Casimir bounds for Mn₆ as a triangle with a dangling site on each vertex

Sites 1, 2, 3 are Mn³⁺ (s = 2); sites 4, 5, 6 are Mn²⁺ (s = 5/2). H = Σ J Sᵢ·Sⱼ over 6 bonds (model values, cm⁻¹):
J = 10 on 1–4, 2–5, 3–6
J = −8 on 1–2, 1–3, 2–3
Bound E₀, the lowest of its 27,000 energies, by splitting H into solvable pieces.

Bounds are rounded outwards (lower ones down, upper ones up). Gaps, the slack and its shares come from the printed numbers.

If H is a sum of pieces, E₀ is at least the sum of their lowest eigenvalues. S(A) sums the spins on the sites A, so S(A)² = Σ s(s+1) + 2Σ Sᵢ·Sⱼ. Two such spins of sizes a and b, coupled to c (written a ⊗ b → c), have S(A)·S(B) = [c(c+1) − a(a+1) − b(b+1)]/2. Images are under the 6 symmetries generated by (2 3)(5 6) and (1 2)(4 5).

Minimizing each bond, E₀ ≥ −3×8×2×2 − 3×10×2×(5/2 + 1) = −306. Stars such as S₁·S(2,3,4) gain nothing. Triangles such as S(1,2,3)² gain nothing.

Any state's mean energy bounds E₀ from above. A collinear state with 4, 5, 6 down satisfies every bond and gives −3×50 − 3×32 = −246. In a coupled state Sᵢ acts as gᵢS(A) (projection theorem), with g = 1 at first. Joining A to B adds the energy K times the product S(A)·S(B), where K = Σ J gᵢgⱼ over the bonds between them:
  Align S(1,2,3) to 6: g = 1/3, inner bonds −3×8×4 = −96.
  Align S(4,5,6) to 15/2: g = 1/3.
  S(1,2,3) with S(4,5,6), 6 ⊗ 15/2 → 3/2: product (3.75 − 42 − 63.75)/2 = −51, K = 3×10×(1/3)×(1/3) = 10/3, energy −170.
So E₀ ≤ −96 − 170 = −266, with S = 3/2.

method | certified E₀ | relative gap to −279.51
6 bonds | ≥ −306.00 | 9.5%
+ 12 stars | ≥ −306.00 | 9.5%
+ 1 triangle | ≥ −306.00 | 9.5%
+ mixtures of S(A)², S(B)², S(A)·S(B) (<0.1 s) | ≥ −306.00 | 9.5%
SDP, ⟨O†O⟩ ≥ 0 for O linear in the spins (4 moments, <0.1 s) | ≥ −361.38 | 29%
SDP, O quadratic (30 moments, <0.1 s) | ≥ −280.25 | 0.26%
collinear | ≤ −246.00 | 12%
coupled | ≤ −266.00 | 4.8%
diagonalization (blocks ≤ 416, 0.3 s) | −279.52 to −279.51 | 0

Uncertified ⟨Sᵢ·Sⱼ⟩, averaged over images, in the ground state (coupled state in brackets): 3.66 (4.00) on 1–2, −6.39 (−5.67) on 1–4. The last split's slack, −279.51 + 306 = 26.49, divides among its pieces by how far their means in that state (from unrounded correlations) exceed their minima:
piece | mean | minimum | share with images
10 S₁·S₄ | −63.9 | −70 | 69%
−8 S₁·S₂ | −29.3 | −32 | 31%

Diagonalization finds S = 3/2 for the ground state. It puts other total spins, led by 5/2, above −270.32, so at least 9.19 cm⁻¹ higher.